Josephson array at offset charge 1/2 on the chain: moment bootstrap

On the infinite chain, each site has a phase θ and an integer charge n = −i∂/∂θ. A site has 2 neighbours. With ν = n − 1/2 and θ_ij = θ_i − θ_j,
H = ½ Σ ν_i² + (1/3) Σ_⟨ij⟩ ν_i ν_j − (2/3) Σ_⟨ij⟩ cos θ_ij.
Bound the ground-state energy per site, e.

Bounds and proved ranges are rounded outwards (lower ends down, upper ends up). Gaps come from the rounded bounds.

A first lower bound is an uncertainty relation. Let C + iS = (2/3) Σ_j exp i(θ − θ_j) around a site, so that C² + S² ≤ 16/9. For A = ν − iS, A†A ≥ 0 reads ν² ≥ C − S². Using 2ν_i ν_j ≥ −ν_i² − ν_j², a site's energy is at least (1/6)ν² − ½C ≥ (1/6)C² − (1/3)C − 8/27, so e ≥ −25/54. Using instead ν² ≥ 1/4 and C ≤ 4/3 gives −5/8.

Trial states give the upper bounds −0.1573 from a mean-field product with ⟨n⟩ = 0.50 and |⟨exp iθ⟩| = 0.75; −0.2300 from a product of clusters of 4 sites; −0.2404, −0.2600, −0.2628 and −0.2631 from matrix-product states of bond dimension 2, 4, 8 and 12.

The bootstrap works with the moments of a large periodic lattice's ground state, which stays a ground state when averaged over the space group, complex conjugation, the global phase and (θ, ν) → (−θ, −ν). Let 1 be a neighbour of site 0, and average over the choices. Products are Weyl-ordered. Then
e = ½⟨ν²⟩ + (1/3)⟨ν₀ν₁⟩ − (2/3)⟨cos(θ₀ − θ₁)⟩.
Minimizing this under constraints that the ground state obeys gives a lower bound. For any operators O, the matrix ⟨O†O′⟩ is positive (positivity), and ⟨[H, O]⟩ = 0 (stationarity). As no O can lower the energy, the matrix G(O, O′) = ½⟨O†[H, O′] + O′†[H, O]⟩ is positive too (stability). For example,
G(ν, ν) = (2/3)⟨cos(θ₀ − θ₁)⟩
G(exp(iθ), exp(iθ)) = 1/2

The first rung is positivity for the operators 1, ν₀, and ν_j and exp ±iθ_0j for the 2 neighbours j of site 0. Later rungs add stationarity and stability, which grow with the moments in use, and these groups of operators (not counting any that the first rung has):
phases (15 operators): exp iθ within seven steps
far (24 operators): ν and exp iθ_ij on bonds with an end within four steps
two-step (6 operators): exp iθ_ik for two-step paths ijk that contain site 0
doubles (18 operators): exp 2iθ_ij on bonds with an end within two steps, and exp ±i(θ_ji + θ_jk) for paths ijk that contain site 0
kicks (38 operators): exp iθ_i times 1, ν_i, ν_j or exp iθ_ij on the same bonds
currents (24 operators): ν_i exp ±iθ_ij there
integers: ⟨O†N(N − 1)O′⟩ is positive for phase factors O, as N = n₀ or n₀ + n_j is a whole number
Each dual certificate is checked in interval arithmetic. Its residual is controlled by a priori bounds from ⟨ν²⟩ ≤ 5.3, which holds because e is at most the energy of n = 0.

Each row keeps the earlier constraints. Where there was a choice, the first column shows the gap that each candidate would leave, and the best was taken. Gaps to −0.2631 are relative to the best trial state's gain over the state n = 0, which is 5/24 + 0.2631 ≈ 0.4714.
gap if added | added | moments | largest matrix | e ≥ | gap | seconds (other candidates excluded)
– | first rung | 7 | 8 | −0.3605 | 21% | 0.008
phases 21%, far 14%, two-step 17%, doubles 12%, kicks 8.3%, currents 10%, integers 21%, stationarity 21%, stability 21% | kicks | 66 | 38 | −0.3023 | 8.3% | 0.03
phases 8.1%, far 6.2%, two-step 8.3%, doubles 8.2%, currents 8.1%, integers 8.3%, stationarity 8.3%, stability 8.0% | far | 90 | 38 | −0.2922 | 6.2% | 0.03
phases 6.1%, two-step 6.1%, doubles 5.8%, currents 6.0%, integers 6.2%, stationarity 6.0%, stability 6.1% | doubles | 128 | 50 | −0.2904 | 5.8% | 0.08
phases 5.8%, two-step 5.5%, currents 3.8%, integers 5.8%, stationarity 5.7%, stability 5.7% | currents | 169 | 74 | −0.2810 | 3.8% | 0.1
phases 3.8%, two-step 3.8%, integers 3.8%, stationarity 3.7%, stability 3.8% | stationarity | 169 | 74 | −0.2807 | 3.7% | 0.1
phases 3.7%, two-step 3.7%, integers 3.7%, stability 3.2% | stability | 734 | 74 | −0.2781 | 3.2% | 1
phases 3.2%, two-step 3.1%, integers 3.2% | two-step | 809 | 80 | −0.2775 | 3.1% | 1
phases 3.1%, integers 3.1% | phases | 883 | 80 | −0.2775 | 3.1% | 2
– | integers | 948 | 80 | −0.2775 | 3.1% | 1
The last rung has 63 stationarity equations. Its gap is 5.2% without far, 4.6% without doubles, 3.9% without currents, 3.7% without stationarity, 3.6% without stability, 3.2% without two-step and still 3.1% without any one of integers, kicks or phases.

Some optimal moments of the first and last rungs follow. They are uncertified, and quantities at an optimum use their unrounded values. Extremizing a moment on the last rung, with the energy held below the best trial state's, proves a range for it. A dash marks a first-rung moment that isn't in e.
moment | first rung | last rung | proved range
⟨ν²⟩ | 0.35 | 0.51 | 0.43 to 0.64
⟨cos(θ₀ − θ₁)⟩ | 0.72 | 0.68 | 0.60 to 0.71
⟨ν₀ν₁⟩ | −0.17 | −0.25 | −0.36 to −0.20
⟨cos(2θ₀ − 2θ₁)⟩ | – | 0.207 | 0.157 to 0.248
In all, −0.2775 ≤ e ≤ −0.2631. Fitted to the last rung's moments, the operator A ≈ ν₀ − 0.85i Σ_j sin θ_0j + 0.18i Σ_j sin 2θ_0j has ⟨A†A⟩ = 0.0075 before rounding, against 0.51 for its first term alone, so its square is a nearly tight constraint.

With kicks, far, doubles, currents and stationarity added, at other Josephson couplings:
factor | e ≥ | trial state's e | ⟨ν²⟩
1/4 | −0.023 | 0.014 | 0.03 to 0.37
1/2 | −0.087 | −0.061 | 0.10 to 0.48
2 | −0.759 | −0.744 | 0.69 to 0.92
4 | −1.831 | −1.814 | 1.09 to 1.33